Weighted cluster bounds for the attractive Hubbard model on the frustrated diamond chain at n = 5/6

Spin-½ electrons move on an infinite one-dimensional lattice with sites A, B and C in each cell. Each cell's bonds, with the far end's cell offset in brackets, are of two types:
  α (sides): A–B, A–C, B–A(1), C–A(1), with t = 1
  β (short diagonals): B–C, with t = −0.5
Coordination numbers are 4 for A, and 3 for B and C.

  H = −Σ_bonds t T_ij + Σ_sites U d_i,

with T_ij = Σ_σ (c†_iσ c_jσ + h.c.), n_i = n_i↑ + n_i↓ and d_i = n_i↑ n_i↓. Here U = −4. There are n = 5/6 electrons per site, or 5/2 per cell, and e is the ground-state energy per site. How well do clusters of 2 to 8 sites, and stars, bound e from below?

Bounds are rounded outwards (lower ones down, upper ones up), and levels are rounded down unless marked “about”. Unless stated otherwise, gaps and percentages come from the printed numbers.

Single bonds. Sharing each site's terms equally among its bonds writes H − μ Σ n_i, with μ = −2.8, as a sum of two-site operators h.
  α, 4 per cell (1 = A, 2 = B): h = −T_12 − d_1 − (4/3) d_2 + 0.7 n_1 + (14/15) n_2. Its covalent and two ionic singlets form [[49/30, −√2, −√2], [−√2, 0.4, 0], [−√2, 0, 8/15]]. With N = 0 to 4 electrons the lowest levels are 0, −0.1902, −1.0353, 77/60 − 0.05√401 ≥ 0.2820 and 14/15.
  β, 1 per cell (1 = B, 2 = C): h = 0.5 T_12 − (4/3)(d_1 + d_2) + (14/15)(n_1 + n_2). Its covalent and even ionic singlets form [[28/15, 1], [1, 8/15]]. The levels are 0, 13/30, 1.2 − (1/3)√13 ≥ −0.0019, 29/30 and 16/15.
A cell has ⟨Σ n_i⟩ = 2.5, so e ≥ [4 × (−1.0353) − 0.0019 − 2.8 × 2.5]/3 ≥ −3.7144.

Stars. Give each site its own terms, with μ = −2, and half of each of its bonds. Its neighbours then enter through a single orbital 2, with hopping ½√(Σt²).
  A: Σt² = 4 × 1², so h = −T_12 − 4 d_1 + 2 n_1, with lowest levels 0, 1 − √2 ≥ −0.4143, 1 − √5 ≥ −1.2361, 1 − √2 ≥ −0.4143 and 0 for N = 0 to 4.
  B and C: Σt² = 2 × 1² + 0.5², so h = −0.75 T_12 − 4 d_1 + 2 n_1, with lowest levels 0, −0.25, 1 − 0.5√13 ≥ −0.8028, −0.25 and 0 for N = 0 to 4.
So e ≥ [−1.2361 + 2 × (−0.8028) − 2 × 2.5]/3 = −2.6139.

Upper bounds come from trial states. Uncorrelated sites, filled at random so as to minimize just the on-site terms, have energy −5/3. A BCS state (on-site pair amplitudes up to 0.38) gives e ≤ −2.2273. Matrix-product states of bond dimension 16, 40 and 100 give e ≤ −2.2592, −2.2732 and −2.2745. A gap is the distance from a lower bound to −2.2745, relative to the energy −5/3 + 2.2745 ≈ 0.6078 gained over the uncorrelated sites.

Anderson's clusters. Averaging a ground state over the lattice's symmetries keeps its energy and gives equivalent terms equal means. The equivalent sites are B ~ C. So if a cluster operator h has the same total coefficient, for each type of term, as one cell of H − μ Σ n_i, then 3e − 2.5μ = ⟨h⟩, which is at least the lowest level λ of h over all sectors of particle number and Sᶻ. Each bound has its own best μ, and a cluster's means refer to a mixture of the lowest states of h with the right density. The table gives the lower bound on e when each total is shared equally, and when the shares are optimized. Sites are named by position, so B1 is site B of cell 1.
row | sites | shape | bonds | largest sector | equal weights | optimized | gap | seconds
(a) | A0 B0 C0 | triangle | 2α 1β | 9 | −2.8306 | −2.8306 | 91% | <0.1
(b) | A0 B0 C0 A1 | two triangles | 4α 1β | 36 | −2.4385 | −2.4385 | 27% | <0.1
(c) | A0 B0 C0 A1 B1 | two triangles, one dangling site | 5α 1β | 100 | −2.4834 | −2.3998 | 21% | 0.2
(d) | A0 B0 C0 A1 B1 C1 | three triangles | 6α 2β | 400 | −2.4366 | −2.3533 | 13% | 0.5
(e) | A0 B0 C0 A1 B1 C1 A2 | four triangles | 8α 2β | 1225 | −2.3699 | −2.3192 | 7.4% | 1
(f) | A0 B0 C0 A1 B1 C1 A2 B2 | four triangles, one dangling site | 9α 2β | 4900 | −2.3945 | −2.3120 | 6.2% | 8
With equal weights (c) and (f) each lose to some smaller cluster. Optimized, (d) with 6 sites beats every equal-weight row.

Number the sites as listed, from 1. Row (c) has bonds α 12 13 24 34 45, β 23. Its optimized weights, at μ = −2.32, round to
  h = −1.59(T_12 + T_13)/2 − 2.12(T_24 + T_34)/2 − 0.29 T_45 + 0.5 T_23 − 0.81 d_1 − 3.19 d_4 − 8.08(d_2 + d_3)/2 + 0.08 d_5 + 0.53 n_1 + 1.79 n_4 + 4.66(n_2 + n_3)/2 − 0.02 n_5.
With 0, 1, 2, … electrons the lowest levels are about 0.00, −0.23, −1.27, −1.32, −1.400, −1.403, −1.398, −1.10, −0.97, 1.03, 1.92. The proved minimum gives e ≥ [−1.4034 − 2.32 × 2.5]/3 ≥ −2.4012. A separate certificate, not shown, has less rounded coefficients, and its own minimum over all particle numbers gives −2.3998.

Row (d) has bonds α 12 13 24 34 45 46, β 23 56. Its optimized weights, at μ = −2.3, round to
  h = −1.16(T_12 + T_13)/2 − 2(T_24 + T_34)/2 − 0.84(T_45 + T_46)/2 + 0.43 T_23 + 0.07 T_56 − 0.08 d_1 − 3.92 d_4 − 7.34(d_2 + d_3)/2 − 0.66(d_5 + d_6)/2 + 0.15 n_1 + 2.15 n_4 + 4.16(n_2 + n_3)/2 + 0.44(n_5 + n_6)/2.
The levels are about 0.00, −0.26, −1.17, −1.18, −1.310, −1.21, −1.310, −1.19, −1.294, −0.90, −0.66, 1.04, 1.80. The proved minimum gives e ≥ [−1.3101 − 2.3 × 2.5]/3 ≥ −2.3534. A separate certificate with less rounded coefficients gives −2.3533.

Row (f) has bonds α 12 13 24 34 45 46 57 67 78, β 23 56. In its certificate, at μ = −2.29, h is the sum over rows of the coefficient times the average of the operators.
operators | equal share | mean at equal shares (uncertified) | optimized coefficient, rounded
T_ij on α bonds, total −4:
  T_12, T_13 | 2/9 | 0.84 | −0.51
  T_24, T_34 | 2/9 | 0.79 | −1.25
  T_45, T_46 | 2/9 | 0.64 | −1.4
  T_57, T_67 | 2/9 | 0.80 | −0.77
  T_78 | 1/9 | 1.02 | −0.07
T_ij on β bonds, total 0.5:
  T_23 | 1/2 | −0.41 | 0.22
  T_56 | 1/2 | −0.13 | 0.28
d_i on A, total −4:
  d_1 | 1/3 | 0.31 | 0.07
  d_4 | 1/3 | 0.35 | −3.61
  d_7 | 1/3 | 0.46 | −0.46
d_i on B and C, total −8:
  d_2, d_3 | 2/5 | 0.43 | −3.57
  d_5, d_6 | 2/5 | 0.25 | −4.44
  d_8 | 1/5 | 0.11 | 0.01
n_i on A, total 2.29:
  n_1 | 1/3 | 0.79 | 0
  n_4 | 1/3 | 0.97 | 1.99
  n_7 | 1/3 | 1.19 | 0.3
n_i on B and C, total 4.58:
  n_2, n_3 | 2/5 | 1.06 | 2.04
  n_5, n_6 | 2/5 | 0.67 | 2.54
  n_8 | 1/5 | 0.34 | 0
The levels are about 0.00, −0.17, −0.95, −1.04, −1.169, −1.188, −1.212, −1.209, −1.211, −1.189, −1.189, −1.08, −1.01, −0.49, −0.20, 1.19, 1.74. The proved minimum gives e ≥ [−1.2121 − 2.29 × 2.5]/3 ≥ −2.3124. A separate certificate with less rounded coefficients gives −2.3120. Equal weights let ⟨n_2⟩ exceed ⟨n_8⟩ by 0.72, and the optimum brings both to about 0.74.

Reweighting (f) gains 0.0825, or 69% of its gap at equal weights. By the unrounded bounds of separate runs, reweighting only n_i gives 10% of that gain, only d_i gives 10% and only T_ij gives 9%. Reweighting all but n_i gives 28%, all but d_i gives 34% and all but T_ij gives 19%.

The gap 0.0375 of (f) splits among the terms of H by the difference of their uncertified means:
term | coefficient per site | mean in the bound | in the best trial state | part of the gap
T_ij on α bonds | −4/3 | 0.75557 | 0.70375 | 0.0691
T_ij on β bonds | 1/6 | −0.09883 | −0.11445 | −0.0026
d_i on A | −4/3 | 0.38811 | 0.44897 | −0.0811
d_i on B and C | −8/3 | 0.28897 | 0.26942 | 0.0521

Result: −2.3120 ≤ e ≤ −2.2745, a gap of 6.2%. The lower bound comes from the separate certificate for row (f). The best mean-field energy found, −2.2273, is too high by 0.0472 to 0.0847.